Ground-state phase diagram of the 4-state Potts model on the Shastry–Sutherland lattice

The infinite Shastry–Sutherland lattice has sites (1,−2), (−2,−1), (2,1), (−1,2), repeated with periods (6,0) and (0,6), with metric R² = x² + y². Each site has one of 4 colours s, and H = Σ J δ(sᵢ, sⱼ), counting each pair once, with couplings labelled by symmetry class.

class | R² | example | pairs per site
1 | 8 | (4,−1) to (2,1) | 1/2
2 | 10 | (2,1) to (−1,2) | 2
4 | 32 | (1,−2) to (5,2) | 1/2

Bound the ground-state energy per site, E₀, for all real J₁, J₂ and J₄.

With spatial averages P = ⟨δ(sᵢ, sⱼ)⟩, the energy per site is E = (1/2)J₁P₁ + 2J₂P₂ + (1/2)J₄P₄. An inequality that holds in every state of a small cluster can be averaged over all the cluster's symmetry images. That makes it a linear constraint on these moments in any configuration, periodic or not. Below, a, b, c, … are the values on a cluster's sites, in order, and brackets give the classes of their pairs.

On the triangle a (1,−2), b (2,1), c (5,2) [ab, bc in class 2; ac in 4], weights 1, −1, 1 give ⟨Σ N²⟩ = 3 − 4P₂ + 2P₄ ≥ 1, or L₁ = 1 − 2P₂ + P₄ ≥ 0. Here N is the total weight of the sites of one colour, and 4 integers with a given sum have the least Σ N² when as equal as possible.
On the triangle a (2,1), b (−1,2), c (1,4) [bc in 1; ab, ac in 2], weights −1, 1, 1 give ⟨Σ N²⟩ = 3 + 2P₁ − 4P₂ ≥ 1, or L₂ = 1 + P₁ − 2P₂ ≥ 0.

These, with the obvious P₁ ≥ 0, 1 − P₁ ≥ 0, P₂ ≥ 0, P₄ ≥ 0 and 1 − P₄ ≥ 0, enclose a polytope with 8 vertices. As E is linear, its least value at a vertex bounds E₀ from below.

vertex | k with Lₖ = 0 | P₁ | P₂ | P₄ | E
I | 1, 2 | 1 | 1 | 1 | (J₁ + 4J₂ + J₄)/2
II | – | 1 | 0 | 1 | (J₁ + J₄)/2
III | 1, 2 | 0 | 1/2 | 0 | J₂
IV | – | 0 | 0 | 0 | 0
V | 1 | 1 | 1/2 | 0 | (J₁ + 2J₂)/2
VI | – | 1 | 0 | 0 | J₁/2
VII | 2 | 0 | 1/2 | 1 | (2J₂ + J₄)/2
VIII | – | 0 | 0 | 1 | J₄/2

Periodic structures realize these:
I: colour 1 everywhere.
II: colour 1 where x ≡ 1 mod 2; otherwise colour 2 (4-site cell).
III: colour 1 where x ≡ 2 mod 3; otherwise colour 2 (4-site cell).
IV: colour 1 where x ≡ 2 mod 6; colour 2 for 1; colour 3 for 5; otherwise colour 4 (4-site cell).
V: colour 1 where y ≡ 1, 2, 4, 11 mod 12; otherwise colour 2 (8-site cell).
VI: colour 1 where y ≡ 2, 4 mod 12; colour 2 for 1, 11; colour 3 for 5, 7; otherwise colour 4 (8-site cell).
VII: colour 1 where y ≡ 0, 3 mod 4; otherwise colour 2 (8-site cell).
VIII: colour 1 where y ≡ 1 mod 4; colour 2 for 0; colour 3 for 2; otherwise colour 4 (8-site cell).

As all 8 are realized, the bound is always exact. A realized vertex is a ground state wherever no adjacent vertex (in brackets) is lower, for example:
II: J₂ ≥ 0 (I), J₄ ≤ 0 (VI), J₁ ≤ 0 (VIII).
III: J₁ + 2J₂ + J₄ ≥ 0 (I), J₂ ≤ 0 (IV), J₁ ≥ 0 (V), J₄ ≥ 0 (VII).
IV: J₂ ≥ 0 (III), J₁ ≥ 0 (VI), J₄ ≥ 0 (VIII).
V: 2J₂ + J₄ ≥ 0 (I), J₁ ≤ 0 (III), J₂ ≤ 0 (VI).
VI: J₄ ≥ 0 (II), J₁ ≤ 0 (IV), J₂ ≥ 0 (V).
VII: J₁ + 2J₂ ≥ 0 (I), J₄ ≤ 0 (III), J₂ ≤ 0 (VIII).
VIII: J₁ ≥ 0 (II), J₄ ≤ 0 (IV), J₂ ≥ 0 (VII).

The last table starts from the box in which each moment has its own range, and admits the Lₖ by cluster size. It counts the region's vertices and those that a structure realizes. The searches whose results were kept took under 0.01 s, with candidate clusters and inequalities already listed.

inequalities | vertices | realized | relative volume
none | 8 | 5 | 1.50
up to 3 sites | 8 | 8 | 1.00